Casimir inequalities for the spin-(½, ½, 5/2) Heisenberg distorted diamond chain

Each cell n ∈ ℤ has spins aₙ, bₙ and cₙ of lengths ½, ½ and 5/2 (ħ = 1), and

H = Σₙ [4 (aₙ·bₙ + cₙ·aₙ₊₁) + 2 bₙ·cₙ + aₙ·cₙ + bₙ·aₙ₊₁].

Bound the ground-state energy per cell, e, in exact rationals by adding angular momenta.

Bounds and percentage ranges are rounded outwards (lower ends down, upper ends up), but a fraction's decimal after ≈ is rounded to the nearest. The gap and percentages come from the printed bounds.

Averaged over n, let x = ⟨aₙ·bₙ⟩, y = ⟨cₙ·aₙ₊₁⟩, z = ⟨bₙ·cₙ⟩, u = ⟨aₙ·cₙ⟩ and v = ⟨bₙ·aₙ₊₁⟩, so that e = 4x + 4y + 2z + u + v. A block here is two groups of spins, with one coupling inside each and one between them. The pairs in a group of total length A add up to [A(A + 1) − Σs(s + 1)]/2, and groups of lengths A ≥ B have a scalar product in [−B(A + 1), AB]. A block's lowest level is a linear inequality on the means, and a linear program combines these.

Single bonds give x ≥ −3/4, y ≥ −7/4, z ≥ −7/4, u ≥ −7/4 and v ≥ −3/4, so e ≥ −3 − 7 − 7/2 − 7/4 − 3/4 = −16.

Blocks of three spins:
- a₂·(c₁ + b₂) ≥ −½×(3 + 1), so x + y ≥ −2 (the last optimum had −5/2).
- With a₁ + c₁ of length 2 or 3, 6 b₁·(a₁ + c₁) + a₁·c₁ is at least −9 − 7/4 = −43/4 or −12 + 5/4 = −43/4, so 6x + 6z + u ≥ −43/4 (was −67/4).
- With a₁ + b₁ of length 0 or 1, 2 c₁·(a₁ + b₁) + 7 a₁·b₁ is at least 0 − 21/4 = −21/4 or −7 + 7/4 = −21/4, so 7x + 2z + 2u ≥ −21/4 (was −49/4).
- With b₁ + c₁ of length 2 or 3, 6 a₂·(b₁ + c₁) + b₁·c₁ is at least −9 − 7/4 = −43/4 or −12 + 5/4 = −43/4, so 6y + z + 6v ≥ −43/4 (was −67/4).
Then e = (1/12)(x + y) + (1/6)(6x + 6z + u) + (5/12)(7x + 2z + 2u) + (35/12)y + (1/6)(6y + z + 6v) ≥ −1/6 − 43/24 − 35/16 − 245/48 − 43/24 = −265/24 ≈ −11.0417. An optimal point is x = −1/4, y = −7/4, z = −3/2, u = −1/4, v = 5/24. Such blocks of four, five or six gain nothing in x, y, z, u and v alone.

Bring in the uncoupled p = ⟨aₙ·aₙ₊₁⟩, which must cancel in the end:
- With a₁ + c₁ + a₂ of length 3/2, 5/2 or 7/2, 5 b₁·(a₁ + c₁ + a₂) + a₁·c₁ + a₁·a₂ + c₁·a₂ is at least −25/4 − 13/4 = −19/2, −35/4 − 3/4 = −19/2 or −45/4 + 11/4 = −17/2, so 5x + y + 5z + u + 5v + p ≥ −19/2.
- With a₁ + b₁ of length 0 or 1, −2 a₂·(a₁ + b₁) + a₁·b₁ is at least 0 − 3/4 = −3/4 or −1 + 1/4 = −3/4, so x − 2v − 2p ≥ −3/4.
Then e = (1/4)(5x + y + 5z + u + 5v + p) + (3/8)(7x + 2z + 2u) + (1/8)(x − 2v − 2p) + (15/4)y ≥ −19/8 − 63/32 − 3/32 − 105/16 = −11. An optimal point is x = 1/12, y = −7/4, z = −5/3, u = −5/4, v = 1/4, p = 1/6.

All two-group blocks of up to six among seven consecutive spins (ordered a₁, b₁, c₁, a₂, …), with 18 unknowns, stay at −11. The uncoupled p was picked with hindsight, by trying subsets of the means in this program's certificate.

From above, take products of blocks in which two groups at full length are coupled to their least total spin. The projection theorem gives the moments, and a bond between blocks has their product. Periods of 1, 2 and 3 cells were searched.
- Single spins, repeated every cell: point a₁, b₁ up and c₁ down. Then x = 1/4, y = −5/4, z = −5/4, u = −5/4 and v = 1/4, so e ≤ −15/2 = −7.5.
- Pairs, repeated every cell: couple c₁ with a₂ to total spin 2, pointing up, so that ⟨c₁·a₂⟩ = −7/4, ⟨cᶻ₁⟩ = 7/3 and ⟨aᶻ₂⟩ = −1/3; point b₁ down. Then x = 1/6, y = −7/4, z = −7/6, u = −7/9 and v = 1/6, so e ≤ −167/18 ≈ −9.2778.
- Up to five spins, repeated every cell: couple c₁ with b₁ + a₂ (spin 1) to total spin 3/2, pointing up, so that, for example, ⟨b₁·c₁⟩ = −7/4, ⟨cᶻ₁⟩ = 21/10 and ⟨bᶻ₁⟩ = −3/10. Then x = 9/100, y = −7/4, z = −7/4, u = −63/100 and v = 1/4, so e ≤ −263/25 = −10.52.

Numerically, locally translation-invariant density matrices on 8 spins certify e ≥ −10.64802 (3 s for the best cluster tried), and a matrix-product state of bond dimension 32 certifies e ≤ −10.64740 (1 s). The gap between the rational bounds −11 and −263/25 is 0.480, about 4.5% of |e| ≈ 10.64740. By the numerical bounds, the rational lower bound's own error is 73 to 74% of that gap.

The matrix-product state has x = 0.0351, y = −1.7347, z = −1.7046, u = −0.6792, v = 0.2392 and p = 0.1091 (uncertified). Its excess over −11 is the sum of each inequality's slack times its multiplier:

inequality | slack | multiplier | product
5x + y + 5z + u + 5v + p ≥ −19/2 | 0.0437 | 1/4 | 0.0109
7x + 2z + 2u ≥ −21/4 | 0.7281 | 3/8 | 0.2730
x − 2v − 2p ≥ −3/4 | 0.0885 | 1/8 | 0.0111
y ≥ −7/4 | 0.0153 | 15/4 | 0.0574

These products, from the rounded means, add up to 0.3524.

With coupling J on the u and v bonds, e = 4x + 4y + 2z + Ju + Jv. Keep to coupled pairs. Other blocks then matter too:
- a₂·(c₁ + c₂) ≥ −½×(5 + 1), so y + u ≥ −3.
- With b₁ + a₂ of length 0 or 1, 2 c₁·(b₁ + a₂) + 7 b₁·a₂ is at least 0 − 21/4 = −21/4 or −7 + 7/4 = −21/4, so 2y + 2z + 7v ≥ −21/4.
- a₂·(b₁ + c₁ + c₂) ≥ −½×(11/2 + 1), so y + u + v ≥ −13/4.
- With b₁ + c₁ of length 2 or 3, 6 a₁·(b₁ + c₁) + b₁·c₁ is at least −9 − 7/4 = −43/4 or −12 + 5/4 = −43/4, so 6x + z + 6u ≥ −43/4.
- a₂·(b₁ + c₂) ≥ −½×(3 + 1), so u + v ≥ −2.

J | optimal x, y, z, u, v | e ≥
0 to 12/37 | −1/4, −7/4, −7/4, 5/4, 1/4 | −23/2 + (3/2)J
12/37 to 36/35 | −1/4, −7/4, −3/2, −1/4, 5/24 | −11 − (1/24)J
36/35 to 180/71 | 1/12, −7/4, −5/3, −5/4, 17/72 | −10 − (73/72)J
180/71 to 24/7 | 13/148, −257/148, −247/148, −187/148, 33/148 | −735/74 − (77/74)J
24/7 to 20/3 | −1/4, −3/2, −1/4, −3/2, −1/4 | −15/2 − (7/4)J
20/3 to 16 | 1/24, −5/4, −1/2, −7/4, −1/4 | −35/6 − 2J